Contact wells on a line

(a) A particle on the line has H = −d²/dx² − Σgᵢδ(x − xᵢ) (ħ²/2m = 1), with g = (3/2, −3, 1/2, −1, 2) at the points 0, 1, 2, 3, 5. Enclose the lowest energy E₀.
(b) As in (a), with g = (3/2, −3, 3/2, −1, 2).
(c) As in (a), with g = (3/2, −3, 2, −1, 2).

Bounds are rounded outwards (lower ones down, upper ones up). Gaps and percentages come from the rounded numbers as printed.

(a) At fixed values v on the wells, the least ∫(ψ′² + κ²ψ²) is κv·Mv. A stretch of length L adds coth κL to M's diagonal at both ends and −1/sinh κL between them, and a half-line adds 1. So E₀ ≥ −κ² exactly when κM − diag g ≥ 0, and as no off-diagonal entry is positive it is enough that κ(Mv)ᵢ ≥ gᵢvᵢ for one positive v. Rational e^κ makes M rational.

κ = ln(7/2) gives (coth, 1/sinh) = (53/45, 28/45) for L = 1 and (2417/2385, 392/2385) for L = 2. With v = (1, 1, 1, 1, 1),
  (14/9) ln(7/2) ≥ 3/2, as (Mv)₁ = 98/45 − 28/45 = 14/9
  (10/9) ln(7/2) ≥ −3, as (Mv)₂ = −28/45 + 106/45 − 28/45 = 10/9
  (10/9) ln(7/2) ≥ 1/2, as (Mv)₃ = −28/45 + 106/45 − 28/45 = 10/9
  (670/477) ln(7/2) ≥ −1, as (Mv)₄ = −28/45 + 1742/795 − 392/2385 = 670/477
  (98/53) ln(7/2) ≥ 2, as (Mv)₅ = −392/2385 + 4802/2385 = 98/53
so E₀ ≥ −ln²(7/2) > −1.570.

κ = ln 3 gives (coth, 1/sinh) = (5/4, 3/4) for L = 1 and (41/40, 9/40) for L = 2. With v = (1, 1, 1, 1, 2),
  (3/2) ln 3 ≥ 3/2, as (Mv)₁ = 9/4 − 3/4 = 3/2
  ln 3 ≥ −3, as (Mv)₂ = −3/4 + 5/2 − 3/4 = 1
  ln 3 ≥ 1/2, as (Mv)₃ = −3/4 + 5/2 − 3/4 = 1
  (43/40) ln 3 ≥ −1, as (Mv)₄ = −3/4 + 91/40 − 9/20 = 43/40
  (153/40) ln 3 ≥ 4, as (Mv)₅ = −9/40 + 81/20 = 153/40
so E₀ ≥ −ln²3 > −1.207.

κ = ln(8/3) gives (coth, 1/sinh) = (73/55, 48/55) for L = 1 and (4177/4015, 1152/4015) for L = 2. Then v = (0, 0, 0, 1, 6) has Mv = (0, 0, −48/55, 2594/4015, 9600/803), and κv·Mv = (2594/4015 + 57600/803) ln(8/3) < −1 + 72 = Σgv². So E₀ ≤ −ln²(8/3) < −0.962.

So −1.207 ≤ E₀ ≤ −0.962, a gap of 25% of |E₀|. Numerically (uncertified) E₀ ≈ −0.9879. On the same scale the lower bounds −1.570 and −1.207 miss it by 59% and 22%, and the upper by 2.6%.

(b) κ = ln 4 gives (coth, 1/sinh) = (17/15, 8/15) for L = 1 and (257/255, 32/255) for L = 2. With v = (1, 1, 1, 1, 1),
  (8/5) ln 4 ≥ 3/2, as (Mv)₁ = 32/15 − 8/15 = 8/5
  (6/5) ln 4 ≥ −3, as (Mv)₂ = −8/15 + 34/15 − 8/15 = 6/5
  (6/5) ln 4 ≥ 3/2, as (Mv)₃ = −8/15 + 34/15 − 8/15 = 6/5
  (126/85) ln 4 ≥ −1, as (Mv)₄ = −8/15 + 182/85 − 32/255 = 126/85
  (32/17) ln 4 ≥ 2, as (Mv)₅ = −32/255 + 512/255 = 32/17
so E₀ ≥ −ln²4 > −1.922.

κ = ln 3 gives (coth, 1/sinh) = (5/4, 3/4) for L = 1 and (41/40, 9/40) for L = 2. With v = (1, 1, 2, 2, 12),
  (3/2) ln 3 ≥ 3/2, as (Mv)₁ = 9/4 − 3/4 = 3/2
  (1/4) ln 3 ≥ −3, as (Mv)₂ = −3/4 + 5/2 − 3/2 = 1/4
  (11/4) ln 3 ≥ 3, as (Mv)₃ = −3/4 + 5 − 3/2 = 11/4
  (7/20) ln 3 ≥ −2, as (Mv)₄ = −3/2 + 91/20 − 27/10 = 7/20
  (477/20) ln 3 ≥ 24, as (Mv)₅ = −9/20 + 243/10 = 477/20
so E₀ ≥ −ln²3 > −1.207.

κ = ln(8/3) gives (coth, 1/sinh) = (73/55, 48/55) for L = 1 and (4177/4015, 1152/4015) for L = 2. Then v = (0, 0, 1, 1, 6) has Mv = (0, −48/55, 98/55, −182/803, 9600/803), and κv·Mv = (98/55 − 182/803 + 57600/803) ln(8/3) < 3/2 − 1 + 72 = Σgv². So E₀ ≤ −ln²(8/3) < −0.962.

So −1.207 ≤ E₀ ≤ −0.962, a gap of 25% of |E₀|. Numerically (uncertified) E₀ ≈ −0.9918. On the same scale the lower bounds −1.922 and −1.207 miss it by 94% and 22%, and the upper by 3.0%.

(c) κ = ln 5 gives (coth, 1/sinh) = (13/12, 5/12) for L = 1 and (313/312, 25/312) for L = 2. With v = (1, 1, 1, 1, 1),
  (5/3) ln 5 ≥ 3/2, as (Mv)₁ = 25/12 − 5/12 = 5/3
  (4/3) ln 5 ≥ −3, as (Mv)₂ = −5/12 + 13/6 − 5/12 = 4/3
  (4/3) ln 5 ≥ 2, as (Mv)₃ = −5/12 + 13/6 − 5/12 = 4/3
  (62/39) ln 5 ≥ −1, as (Mv)₄ = −5/12 + 217/104 − 25/312 = 62/39
  (25/13) ln 5 ≥ 2, as (Mv)₅ = −25/312 + 625/312 = 25/13
so E₀ ≥ −ln²5 > −2.591.

κ = ln 3 gives (coth, 1/sinh) = (5/4, 3/4) for L = 1 and (41/40, 9/40) for L = 2. With v = (1, 1, 4, 2, 11),
  (3/2) ln 3 ≥ 3/2, as (Mv)₁ = 9/4 − 3/4 = 3/2
  −(5/4) ln 3 ≥ −3, as (Mv)₂ = −3/4 + 5/2 − 3 = −5/4
  (31/4) ln 3 ≥ 8, as (Mv)₃ = −3/4 + 10 − 3/2 = 31/4
  −(37/40) ln 3 ≥ −2, as (Mv)₄ = −3 + 91/20 − 99/40 = −37/40
  (873/40) ln 3 ≥ 22, as (Mv)₅ = −9/20 + 891/40 = 873/40
so E₀ ≥ −ln²3 > −1.207.

κ = ln(8/3) gives (coth, 1/sinh) = (73/55, 48/55) for L = 1 and (4177/4015, 1152/4015) for L = 2. Then v = (0, 0, 1, 1, 4) has Mv = (0, −48/55, 98/55, 1394/4015, 31616/4015), and κv·Mv = (98/55 + 1394/4015 + 126464/4015) ln(8/3) < 2 − 1 + 32 = Σgv². So E₀ ≤ −ln²(8/3) < −0.962.

So −1.207 ≤ E₀ ≤ −0.962, a gap of 24% of |E₀|. Numerically (uncertified) E₀ ≈ −1.0042. On the same scale the lower bounds −2.591 and −1.207 miss it by 158% and 20%, and the upper by 4.2%.